Critical couplings of the tail 1/r⁵ outside a hard core in two dimensions, from Birman–Schwinger traces

In the continuum in two dimensions, H = −∇² − g v(r) (ħ = 1, mass ½), with v(r) = 1/r⁵ outside a hard core at r = 1, where the wavefunction vanishes. Bound states with |m| = 1 appear at couplings g₁ < g₂ < …. Bound the first two from the sums Tₙ = Σⱼ gⱼ⁻ⁿ, then repeat for |m| = 2 and for |m| = 3.

Bounds are rounded outwards (lower ones down, upper ones up). Percentages come from the printed numbers.

At zero energy the decaying radial function is f/r, with f″ − f′/r = −g v f and f(∞) = 1. It fits the core when the Jost function D(g) = f(1) vanishes. In f = Σ(−g)ⁿfₙ, with f₀ = 1, the step from v fₙ to fₙ₊₁ turns r^(−p) into r^(2−p)/((p − 2)p). With D = Σ(−g)ⁿdₙ:

v f₀ = 1/r⁵
f₁ = 1/(15r³)
d₁ = 1/15 ≈ 0.06666667
v f₁ = 1/(15r⁸)
f₂ = 1/(720r⁶)
d₂ = 1/720 ≈ 0.001388889
v f₂ = 1/(720r¹¹)
f₃ = 1/(71280r⁹)
d₃ = 1/71280 ≈ 0.00001402918
v f₃ = 1/(71280r¹⁴)
f₄ = 1/(11975040r¹²)
d₄ = 1/11975040 ≈ 8.350703×10⁻⁸
d₅ = 1/3053635200, d₆ = 1/1099308672000

Decimals are shown rounded, and later steps use unrounded values. D is the determinant Π(1 − g/gⱼ) of a positive kernel, so T₁ = d₁, T₂ = d₁T₁ − 2d₂, and so on by Newton's identities:

T₂ = 1/225 − 1/360 = 1/600 ≈ 0.001666667
T₃ = 1/9000 − 1/10800 + 1/23760 = 1/16500 ≈ 0.00006060606
T₄ = 1/247500 − 1/432000 + 1/1069200 − 1/2993760 = 43/18480000 ≈ 2.326840×10⁻⁶
T₅ ≈ 9.039980×10⁻⁸, T₆ ≈ 3.522380×10⁻⁹

Positivity means Tₙ^(−1/n) < g₁ < Tₙ₋₁/Tₙ. By Bonferroni's inequalities, the first zero of D cut off at order n is a lower bound for odd n and an upper one for even n. A validated node count gives 25.638181 < g₁ < 25.638182, and brackets give each printed bound's relative error, from the middle of that interval.

n | Tₙ^(−1/n) | Tₙ₋₁/Tₙ | zero at order n
1 | 15.0 (41%) | none | 15.0 (41%)
2 | 24.4 (4.8%) | 40.0 (56%) | none
3 | 25.45 (0.73%) | 27.5 (7.3%) | 24.2 (5.6%)
4 | 25.604 (0.13%) | 26.05 (1.6%) | 25.84 (0.79%)
5 | 25.6310 (0.028%) | 25.74 (0.40%) | 25.624 (0.055%)
6 | 25.6366 (0.0062%) | 25.665 (0.10%) | 25.63891 (0.0028%)

Four traces also define a 2×2 Ritz problem, (T₁ − gT₂)(T₃ − gT₄) = (T₂ − gT₃)², or g² − 264g + 6160 = 0. Its roots G₁ ≈ 25.868 and G₂ ≈ 238.13 give g₁ ≤ 25.87, 1.8 times closer than T₃/T₄, and g₂ ≤ 239. Taking G₂⁻⁴ ≈ 3.11×10⁻¹⁰ out of T₄ raises that trace's bound from 25.60403 to g₁ ≥ 25.60488, which removes 2.5% of its error. Taking G₁⁻² ≈ 0.0014944 out of T₂ gives g₂ ≥ 76.1, which is 21% below the node count's g₂ ≈ 95.950.

For |m| = 2, the divisor is (p − 2)(p + 2):
v f₀ = 1/r⁵
f₁ = 1/(21r³)
d₁ = 1/21 ≈ 0.04761905
v f₁ = 1/(21r⁸)
f₂ = 1/(1260r⁶)
d₂ = 1/1260 ≈ 0.0007936508
v f₂ = 1/(1260r¹¹)
f₃ = 1/(147420r⁹)
d₃ = 1/147420 ≈ 6.783340×10⁻⁶
v f₃ = 1/(147420r¹⁴)
f₄ = 1/(28304640r¹²)
d₄ = 1/28304640 ≈ 3.532990×10⁻⁸
T₂ = 1/441 − 1/630 = 1/1470 ≈ 0.0006802721
T₃ = 1/30870 − 1/26460 + 1/49140 = 1/66885 ≈ 0.00001495104
T₄ = 1/1404585 − 1/1852200 + 1/3095820 − 1/7076160 = 53/149822400 ≈ 3.537522×10⁻⁷
Then g² − 390g + 14560 = 0, so 41.00 ≤ g₁ ≤ 41.82 and, from T₂, 96 ≤ g₂ ≤ 349.

For |m| = 3, the divisor is (p − 2)(p + 4):
v f₀ = 1/r⁵
f₁ = 1/(27r³)
d₁ = 1/27 ≈ 0.03703704
v f₁ = 1/(27r⁸)
f₂ = 1/(1944r⁶)
d₂ = 1/1944 ≈ 0.0005144033
v f₂ = 1/(1944r¹¹)
f₃ = 1/(262440r⁹)
d₃ = 1/262440 ≈ 3.810395×10⁻⁶
v f₃ = 1/(262440r¹⁴)
f₄ = 1/(56687040r¹²)
d₄ = 1/56687040 ≈ 1.764072×10⁻⁸
T₂ = 1/729 − 1/972 = 1/2916 ≈ 0.0003429355
T₃ = 1/78732 − 1/52488 + 1/87480 = 1/196830 ≈ 5.080526×10⁻⁶
T₄ = 1/5314410 − 1/5668704 + 1/7085880 − 1/14171760 = 7/85030560 ≈ 8.232334×10⁻⁸
Then g² − 540g + 29160 = 0, so 59.03 ≤ g₁ ≤ 60.9 and, from T₂, 117 ≤ g₂ ≤ 480.

In these two cases node counts give g₁ ≈ 41.127 and 59.343, and g₂ ≈ 126.25 and 159.41, so g₂/g₁ goes from 3.74 to 3.07 and 2.69. Bargmann's 1/T₁ now falls short of g₁ by 49% and 55%, and T₂^(−1/2) by 6.8% and 9.0%. Since 60.9 < 76.1, the first |m| = 3 level binds before the second |m| = 1 level.